Bottom of the lowest band, from local energies, in a simple cubic lattice with space group Pm3̄m

A particle in the infinite continuum has H = −∇² + V, where

V = 1.5 C₁ − 6 C₂
C₁ = cos(x + y) + cos(x − y) + cyclic
C₂ = cos x cos y cos z

Lengths are in units of a/2π and energies of (2πħ/a)²/2m, for a cube of side a. Reciprocal vectors G = (h, j, l) have integer entries, and |G|² = h² + j² + l². Bound the least energy E₀, which is measured from V's mean. “+ cyclic” adds the two images, under x → y → z → x, of all the terms before it in its sum.

Bounds are rounded outwards (lower ones down, upper ones up). Percentages come from the printed numbers.

Term by term V ≥ −(1.5×6 + 6×1) = −15, and subdividing the cell proves V ≥ v = −9.01. To improve on E₀ ≥ −9.01, write H = (∇ + ∇S)†·(∇ + ∇S) + ε, with S real and periodic. Here ε = V + ∇²S − |∇S|² is the local energy of exp(−S). The first term is nonnegative and annihilates exp(−S), so min ε ≤ E₀ ≤ max ε (Barta).

Build S from C₁ and C₂. Each symmetrized wave C below has −∇²C = tC, so its coefficient in ∇Cᵢ·∇Cⱼ is that in CᵢCⱼ times (tᵢ + tⱼ − t)/2.

wave | t | size at most
C₁ | 2 | 6
C₂ | 3 | 1
C₃ = cos x + cos y + cos z | 1 | 3
C₄ = cos 2x + cos 2y + cos 2z | 4 | 3
C₅ = cos 2x cos y + cos 2x cos z + cyclic | 5 | 6
C₆ = cos 2x cos y cos z + cyclic | 6 | 3
C₇ = cos(2x + 2y) + cos(2x − 2y) + cyclic | 8 | 6
C₈ = cos 2x cos 2y cos z + cyclic | 9 | 3
C₉ = cos 2x cos 2y cos 2z | 12 | 1

C₁² = 3 + 2 C₁ + 2 C₄ + 4 C₆ + (1/2) C₇, so |∇C₁|² = 6 + 2 C₁ − 4 C₆ − C₇
C₁C₂ = (1/2) C₃ + (1/2) C₅ + (1/2) C₈, so ∇C₁·∇C₂ = C₃ − C₈
C₂² = 1/8 + (1/8) C₄ + (1/16) C₇ + (1/8) C₉, so |∇C₂|² = 3/8 + (1/8) C₄ − (1/16) C₇ − (3/8) C₉

For S = s₁C₁ + s₂C₂, ε has mean −6 s₁² − 0.375 s₂², and its terms include C₁ times 1.5 − 2 s₁ − 2 s₁² and C₂ times −6 − 3 s₂.

The coefficients 0.75 and −2 would make ∇²S cancel V. Tuned for a term-by-term estimate, S = 0.5 C₁ gives
ε = −1.5 − 6 C₂ + C₆ + 0.25 C₇.
The waves add up to at most 10.500 in size, so E₀ ≥ −12.00, which is no better than v.

Tuned for the true minimum, S = 0.19 C₁ − 1.3 C₂ gives
ε = −0.85035 + 1.0478 C₁ − 2.1 C₂ + 0.494 C₃ − 0.21125 C₄ + 0.1444 C₆ + 0.141725 C₇ − 0.494 C₈ + 0.63375 C₉.
Subdivision proves −4.59 ≤ ε ≤ 8.9 everywhere.

Since min ε is concave in S, it can be maximized numerically, and then proved by subdivision. The listed waves join S in order of their terms' sizes in the last ε above. The shortfall is measured from the upper end of −3.6855 ≤ E₀ ≤ −3.6854, which Ritz's method and a Schur complement give in 907 fully symmetric functions (the ground state is positive, so it has that symmetry).

waves in S | rounded coefficients of C₁, C₂ | E₀ ≥ | relative shortfall | time
C₁ and C₂ | 0.19, −1.3 | −4.568 | 24% | 0.1 s
+ C₃, C₈ | 0.48, −1.1 | −4.175 | 13% | 2.0 s
+ C₄, C₇, C₉ | 0.31, −1.6 | −3.950 | 7.2% | 0.4 s
+ C₅, C₆ | 0.43, −1.4 | −3.898 | 5.8% | 0.6 s
+ 9 more from the previous row's ε | 0.47, −1.6 | −3.772 | 2.3% | 0.9 s

Add one wave to C₁ and C₂ and optimize again, for six of the seven others. C₃ with a rounded coefficient of 0.29 gives E₀ ≥ −4.418 (removing 17% of the shortfall), C₄ with −0.077 gives −4.387 (21%), C₇ with 0.019 gives −4.430 (16%), C₈ with −0.068 gives −4.386 (21%) and C₉ with 0.076 gives −4.183 (44%). C₆ removes little or nothing.

Second-order perturbation theory gives −1.5²×3/2 − 6²×(1/8)/3 ≈ −4.875, which is provably too low, by about 32% of |E₀|.